Seven quantum particles joined as a network of 13 bonds: bounds from springs

Seven distinguishable particles of mass 1, except that numbers 6 and 7 have mass 2, move in the two-dimensional continuum at zero total momentum. They are bonded along 12, 13, 14, 15, 23, 24, 25, 34, 35, 45, 46, 57, 67, and H = Σpᵢ²/2mᵢ + Σ_bonds v(r), with ħ = 1. Bound the ground-state energy E for v = −1/√r and v = r^(3/2).

Bounds are rounded outwards (lower ones down, upper ones up), and the constants in their formulas in the safe direction. Percentages come from the printed numbers.

If the kinetic energy is at least Σap², with each p conjugate to its bond, then E is at least the sum of the lowest levels e(a) of ap² + v. The naive split divides each particle's 1/2m equally among its bonds. Any springs kr²/2 on the bonds give a split that wastes nothing: if their ground state has ⟨r²⟩ = D on a bond, then a = kD²/2 and p = Σₗ⟨rₗ·r⟩pₗ/⟨r²⟩ (optimized Hall–Post). In the tables D, a and e are rounded down in turn, and sums count each bond of a row. For k = 1 the normal modes' z = ω² solve (z − 5)²(2z² − 13z + 9)(2z² − 15z + 17) = 0, and are 0.788, 1.39, 5, 5, 5.71, 6.11, so Σω = ΣD ≈ 11.40.
bonds | naive a | D | a
12, 13, 23 | 1/8 + 1/8 = 1/4 | 0.894427 | 0.399999
14, 15, 24, 25, 34, 35 | 1/8 + 1/10 = 9/40 | 0.867662 | 0.376418
45 | 1/10 + 1/10 = 1/5 | 0.829597 | 0.344115
46, 57 | 1/10 + 1/8 = 9/40 | 0.922248 | 0.425270
67 | 1/8 + 1/8 = 1/4 | 0.837537 | 0.350734

For v = −1/√r, scaling gives e(a) ≥ −0.645655/a^(1/3). The best springs obey k ∝ 1/D^(5/4), solved by iteration (0.06 s) and rounded.
bond | naive e | e at k = 1 | tuned k | D | a | e
12 (×3) | −1.025 | −0.8763 | 0.89 | 0.93968 | 0.39293 | −0.8816
14 (×6) | −1.062 | −0.8943 | 0.93 | 0.90309 | 0.37924 | −0.8920
45 | −1.105 | −0.9214 | 1 | 0.85418 | 0.36481 | −0.9037
46 (×2) | −1.062 | −0.8586 | 0.83 | 0.98972 | 0.40651 | −0.8716
67 | −1.025 | −0.9156 | 0.99 | 0.86056 | 0.36657 | −0.9022
Summing over bonds gives E ≥ −13.701 (naive), −11.5489 (k = 1) and −11.5459 (tuned k). Parabolas α + 0.267 kr²/2 that touch v lie above it, so envelope theory gives Σα + Σω ≤ −14.079 + 10.898 × √0.267, and E ≤ −8.447. A Gaussian with variances sD has ⟨H⟩ ≤ 2.7244/s − 13.690/s^(1/4), so E ≤ −11.078 at s = 0.738. Write it as exp(−ρ²/4s). Any function of this hyperradius ρ sees at most −0.90814∇² − 24.797/√ρ in 12 dimensions, the operator that reproduces those terms, so E ≤ −11.168.
Thus −11.5459 ≤ E ≤ −11.168. Relative to the best upper bound, the three splits fall short by 23%, 3.4% and 3.4%, and the envelope misses by 24%. Tuning the springs closes under 1% of the gap left at k = 1.

For v = r^(3/2), scaling gives e(a) ≥ 1.88446 a^(3/7). The best springs obey k ∝ 1/D^(1/4), solved by iteration (0.06 s) and rounded.
bond | naive e | e at k = 1 | tuned k | D | a | e
12 (×3) | 1.040 | 1.272450 | 0.98 | 0.901669 | 0.398373 | 1.270230
14 (×6) | 0.994 | 1.239742 | 0.99 | 0.872954 | 0.377214 | 1.240865
45 | 0.945 | 1.192974 | 1 | 0.833230 | 0.347136 | 1.197452
46 (×2) | 0.994 | 1.306300 | 0.97 | 0.932810 | 0.422015 | 1.302006
67 | 1.040 | 1.202755 | 1 | 0.840875 | 0.353535 | 1.206862
Summing over bonds gives E ≥ 13.057 (naive), 16.264131 (k = 1) and 16.264206 (tuned k). Parabolas α + 1.67 kr²/2 that touch v lie above it, so envelope theory gives Σα + Σω ≤ 2.457 + 11.321 × √1.67, and E ≤ 17.087. A Gaussian with variances sD has ⟨H⟩ ≤ 2.83001/s + 18.3057 s^(3/4), so E ≤ 16.282 at s = 0.406. Functions of its hyperradius see at most −0.943337∇² + 2.88328 ρ^(3/2) in 12 dimensions, so E ≤ 16.277.
Thus 16.264206 ≤ E ≤ 16.277. Relative to the best upper bound, the three splits fall short by 20%, 0.079% and 0.079%, and the envelope misses by 5.0%. Tuning the springs closes under 1% of the gap left at k = 1.